The ground-state spin of Mn₁₆ as a truncated tetrahedron with capped hexagons

Sites 1, 5, 6, 9, 10, 11, 13, 15 are Mn⁴⁺ (s = 3/2); sites 2, 3, 4, 7, 8, 12, 14, 16 are Mn³⁺ (s = 2). H = Σ J Sᵢ·Sⱼ over 42 bonds (model values, cm⁻¹):
J = 60 on the path 11–12–…–16, 1–2, 1–3, 2–10, 2–13, 3–5, 3–10, 4–5, 4–9, 4–10, 5–7, 5–8, 6–7, 6–14, 7–15, 8–9, 8–15, 10–12, 11–16, 13–16
J = 30 on 1–5, 1–6, 1–13, 5–6, 6–13, 9–10, 9–11, 9–15, 10–11, 11–15
J = 20 on 2–3, 2–12, 3–4, 4–8, 7–8, 7–14, 12–16, 14–16
Without diagonalizing, which total spin from 0 to 28 has the least energy E(S)? M is the total Sᶻ.

Bounds are rounded outwards (lower ones down, upper ones up). Differences and the percentage come from the printed bounds.

Lieb–Mattis fails on the loop 1–2–3–1, with its 3 antiferromagnetic bonds. A best collinear state turns 2, 3, 4, 7, 8, 12, 14, 16 down and frustrates 18 bonds, for an energy −5635 + 2×1315 = −3005 and |M| = 4. A matrix-product state certifies E(4) ≤ −3801.7. Any sector with a lower bound above that is out.

Split H − 258M into solvable pieces and their symmetry images, whose minima add up to a lower bound. S(A) sums the spins on the sites A, and a ⊗ b → c gives the sizes of two spins and of their sum. M′ is a piece's own M:
  30 S₁·S₆ − 30M′ is least at 3/2 ⊗ 3/2 → 0: 30×(−3.75) − 30×0 = −112.5; likewise S₉·S₁₁
  6 S₅·S(4,8) − 21M′ is least at 3/2 ⊗ 4 → 5/2: 6×(−7.5) − 21×(5/2) = −97.5; likewise S₁₀·S(2,3), S₁₃·S(12,16) and S₁₅·S(7,14)
  2 S₅·S(3,4,8) is least at 3/2 ⊗ 6 → 9/2: 2×(−10.5) = −21 [8 images]
  18 S₅·S(3,4,7,8) is least at 3/2 ⊗ 8 → 13/2: 18×(−13.5) = −243; likewise S₁₀·S(2,3,4,12), S₁₃·S(2,12,14,16) and S₁₅·S(7,8,14,16)
  7 S(1,2,3)² − 60M′ is least at spin 7/2: 7×15.75 − 60×(7/2) = −99.75; likewise S(4,8,9)², S(6,7,14)² and S(11,12,16)²
  15 S(1,2,13)² − 60M′ is least at spin 1: 15×2 − 60×1 = −30 [8 images]
  3 S(2,3,10)² − 19M′ is least at spin 5/2: 3×8.75 − 19×(5/2) = −21.25; likewise S(4,5,8)², S(7,14,15)² and S(12,13,16)²
  5 S(2,10,12)² − 25M′ is least at spin 3/2: 5×3.75 − 25×(3/2) = −18.75 [8 images]
  16 S(1,10)·S(2,3) − 48M′ is least at 3 ⊗ 4 → 2: 16×(−13) − 48×2 = −304; likewise S(4,8)·S(5,9), S(6,15)·S(7,14) and S(11,13)·S(12,16)
Bonds in several pieces get their full J: 30 + 16 + 14 = 60 on 1–2; 14 + 6 = 20 on 2–3; 18 + 16 + 10 + 2×6 + 2×2 = 60 on 2–10; 2×10 = 20 on 2–12; 30 + 18 + 10 + 2 = 60 on 2–13 (and bonds equivalent by symmetry). The pieces' fields total 3×60 + 48 + 30 = 258 on 1, 6, 9, 11; 2×60 + 48 + 2×25 + 21 + 19 = 258 on 2, 3, 4, 5, 7, 8, 10, 12…16. Subtract the squares' s(s+1) terms, 2880. The sum is −2×112.5 − 4×97.5 − 8×21 − 4×243 − 4×99.75 − 8×30 − 4×21.25 − 8×18.75 − 4×304 − 2880 = −6725, so at M = S, E(S) ≥ −6725 + 258S. That reaches −3801.7 at S ≈ 11.33, and excludes S ≥ 12.

A moment bound minimizes ⟨H⟩ requiring only ⟨O†O⟩ ≥ 0 for spin polynomials O of a given degree, and that S² acts as S(S+1) in the moments used. Optimality adds two facts about a sector's lowest state: ⟨[H, Sᵢ·Sⱼ×Sₖ]⟩ = 0, and ⟨[O, [H, O]]⟩ ≥ 0 for O = Σ c Sᵢ·Sⱼ. Certified bounds on E(S) (costs are for S = 4), with a dash where one wasn't run:
S | multiplets | degree 1 (21 moments, <0.1 s) ≥ | degree 2 (997, 4 s) ≥ | + optimality (997, 7 s) ≥ | trial ≤
0 | 3.6×10⁷ | −4651.9 | −3656.5 | – | –
1 | 1.0×10⁸ | −4725.0 | −3694.7 | – | –
2 | 1.6×10⁸ | −4792.0 | −3740.4 | – | –
3 | 2.0×10⁸ | −4855.6 | −3790.3 | −3784.0 | −3727.9
4 | 2.3×10⁸ | −4906.4 | −3840.2 | −3834.5 | −3801.7
5 | 2.3×10⁸ | −4930.9 | −3826.8 | −3818.0 | −3758.4
6 | 2.2×10⁸ | −4919.5 | −3769.7 | – | –
7 | 2.0×10⁸ | −4871.8 | −3680.6 | – | –
8 | 1.7×10⁸ | −4790.1 | −3560.9 | – | –
9 | 1.3×10⁸ | −4676.7 | −3410.2 | – | –
10 | 1.0×10⁸ | −4533.4 | −3229.1 | – | –
11 | 7.3×10⁷ | −4361.4 | −3020.3 | – | –
The spins not listed are already excluded.

Degree 1 removes none; degree 2 removes S = 0 to 3 and 6 to 11; optimality removes none. E(4) is enclosed to 32.8 cm⁻¹ (0.86% of 3801.7). The bounds don't decide between S = 4 and 5. The trial energy for S = 5 is 43.3 cm⁻¹ above that for 4, and E(5) is enclosed to 59.6.

Uncertified mean ⟨Sᶻᵢ⟩ at M = S = 4 in the last relaxation (trial state in brackets): −0.69 (−0.77) on {1,6,9,11}, 1.36 (1.42) on {2,3,4,7,8,12,14,16}, −1.03 (−1.07) on {5,10,13,15}.